Local energies for hard-core bosons on a graph of seven sites and nine bonds

The bonds ⟨ij⟩ are 1–2, 2–3, 2–4, 2–5, 2–6, 2–7, 4–7, 5–6, 6–7. N bosons, at most one to a site, have H = Σ [V nᵢnⱼ − t(bᵢ†bⱼ + bⱼ†bᵢ)]. Enclose the lowest eigenvalue E₀ for
  (a) N = 5; t = 1; V = −1
  (b) N = 5; t = 1 on 6–7 and 2 elsewhere; V = −1 on 2–4, 2–5, −4 on 2–6, 2–7, 6–7 and 6 elsewhere

Bounds are rounded outwards (lower ones down, upper ones up). Percentages come from the rounded numbers as printed.

(a) No off-diagonal element is positive, so by Perron–Frobenius some ground state is nonnegative and has every symmetry. Up to the site permutations (1 3) and (4 5)(6 7), the amplitudes (with their weights) are ψ₁ on 1111100 (1), ψ₂ on 1111010 (2), ψ₃ on 1111001 (2), ψ₄ on 1110011 (1), ψ₅ on 1101110 (4), ψ₆ on 1101011 (4), ψ₇ on 1011110 (2), ψ₈ on 1011011 (2), ψ₉ on 1001111 (2), ψ₁₀ on 0101111 (1). The weight w counts the configurations that share an amplitude. H is symmetric for the squared norm Σ wψ², and ⟨H⟩ = Σ wψ(Hψ)/Σ wψ². On the amplitudes, H acts as
  (Hψ)₁ = −4ψ₁ − 2ψ₂ − 2ψ₇
  (Hψ)₂ = −ψ₁ − 4ψ₂ − ψ₃ − ψ₄ − ψ₇ − ψ₈
  (Hψ)₃ = −ψ₂ − 5ψ₃ − ψ₇ − ψ₈
  (Hψ)₄ = −2ψ₂ − 5ψ₄ − 2ψ₈
  (Hψ)₅ = −6ψ₅ − ψ₆ − ψ₇ − ψ₉
  (Hψ)₆ = −ψ₅ − 6ψ₆ − ψ₈ − ψ₉
  (Hψ)₇ = −ψ₁ − ψ₂ − ψ₃ − 2ψ₅ − 2ψ₇ − ψ₈
  (Hψ)₈ = −ψ₂ − ψ₃ − ψ₄ − 2ψ₆ − ψ₇ − 2ψ₈
  (Hψ)₉ = −2ψ₅ − 2ψ₆ − 3ψ₉ − ψ₁₀
  (Hψ)₁₀ = −2ψ₉ − 7ψ₁₀
The row sums are −8, −9, −8, −9, −9, −9, −8, −8, −8, −9, so E₀ ≥ −9 (Gershgorin).

For any positive ψ, the lowest level is a weighted average of the entry-by-entry ratios Hψ/ψ, as the overlap of ψ with that nonnegative ground state shows. So the least ratio is a lower bound (Barta), while ⟨H⟩ is an upper bound. ψ = (13, 15, 12, 16, 18, 18, 14, 14, 16, 19) gives Hψ = (−110, −129, −103, −138, −156, −156, −118, −121, −139, −165), with ratios of about −8.46, −8.6, −8.58, −8.625, −8.67, −8.67, −8.43, −8.64, −8.69, −8.68. The least gives E₀ ≥ −139/16 = −8.6875, and ⟨H⟩ = (−1430 − 3870 − 2472 − 2208 − 11232 − 11232 − 3304 − 3388 − 4448 − 3135)/(169 + 450 + 288 + 256 + 1296 + 1296 + 392 + 392 + 512 + 361) ≤ −8.6324.

ψ = (53, 63, 51, 68, 82, 82, 59, 61, 74, 90) gives Hψ = (−456, −544, −438, −588, −707, −709, −510, −527, −640, −778), with ratios of about −8.60, −8.63, −8.59, −8.65, −8.62, −8.65, −8.64, −8.64, −8.65, −8.64. The least gives E₀ ≥ −320/37 ≥ −8.6487, and ⟨H⟩ = (−24168 − 68544 − 44676 − 39984 − 231896 − 232552 − 60180 − 64294 − 94720 − 70020)/(2809 + 7938 + 5202 + 4624 + 26896 + 26896 + 6962 + 7442 + 10952 + 8100) ≤ −8.6349.

Hence −8.6487 ≤ E₀ ≤ −8.6349, a gap of 0.84% of the trial energy's depth below the best unsymmetrized configuration (at −7). Numerically (uncertified) E₀ ≈ −8.6351, so the lower bound has 99% of the slack.

(b) Now
  (Hψ)₁ = 10ψ₁ − 4ψ₂ − 4ψ₇
  (Hψ)₂ = −2ψ₁ + 7ψ₂ − ψ₃ − 2ψ₄ − 2ψ₇ − 2ψ₈
  (Hψ)₃ = −ψ₂ + 13ψ₃ − 2ψ₇ − 2ψ₈
  (Hψ)₄ = −4ψ₂ − 4ψ₈
  (Hψ)₅ = 5ψ₅ − 2ψ₆ − 2ψ₇ − 2ψ₉
  (Hψ)₆ = −2ψ₅ − ψ₆ − 2ψ₈ − 2ψ₉
  (Hψ)₇ = −2ψ₁ − 2ψ₂ − 2ψ₃ − 4ψ₅ + 5ψ₇ − 2ψ₈
  (Hψ)₈ = −2ψ₂ − 2ψ₃ − 2ψ₄ − 4ψ₆ − 2ψ₇ + 2ψ₈
  (Hψ)₉ = −4ψ₅ − 4ψ₆ + 8ψ₉ − 2ψ₁₀
  (Hψ)₁₀ = −4ψ₉ − 2ψ₁₀
The row sums are 2, −2, 8, −8, −1, −7, −7, −10, −2, −6, so E₀ ≥ −10.

ψ = (2, 3, 2, 6, 2, 4, 4, 6, 2, 2) gives Hψ = (−8, −17, 3, −36, −10, −24, −14, −34, −12, −12), with ratios of about −4, −5.67, 1.5, −6, −5, −6, −3.5, −5.67, −6, −6. The least gives E₀ ≥ −6, and ⟨H⟩ = (−16 − 102 + 12 − 216 − 80 − 384 − 112 − 408 − 48 − 24)/(4 + 18 + 8 + 36 + 16 + 64 + 32 + 72 + 8 + 4) = −689/131 ≤ −5.2595.

ψ = (5, 8, 3, 17, 5, 12, 8, 16, 6, 7) gives Hψ = (−14, −39, −17, −96, −27, −66, −44, −88, −34, −38), with ratios of about −2.8, −4.875, −5.67, −5.65, −5.4, −5.5, −5.5, −5.5, −5.67, −5.43. The least gives E₀ ≥ −17/3 ≥ −5.6667, and ⟨H⟩ = (−70 − 624 − 102 − 1632 − 540 − 3168 − 704 − 2816 − 408 − 266)/(25 + 128 + 18 + 289 + 100 + 576 + 128 + 512 + 72 + 49) ≤ −5.4454.

Hence −5.6667 ≤ E₀ ≤ −5.4454, a gap of 6.4% of the trial energy's depth below the best unsymmetrized configuration (at −2). Numerically E₀ ≈ −5.4564, so the lower bound has 95% of the slack.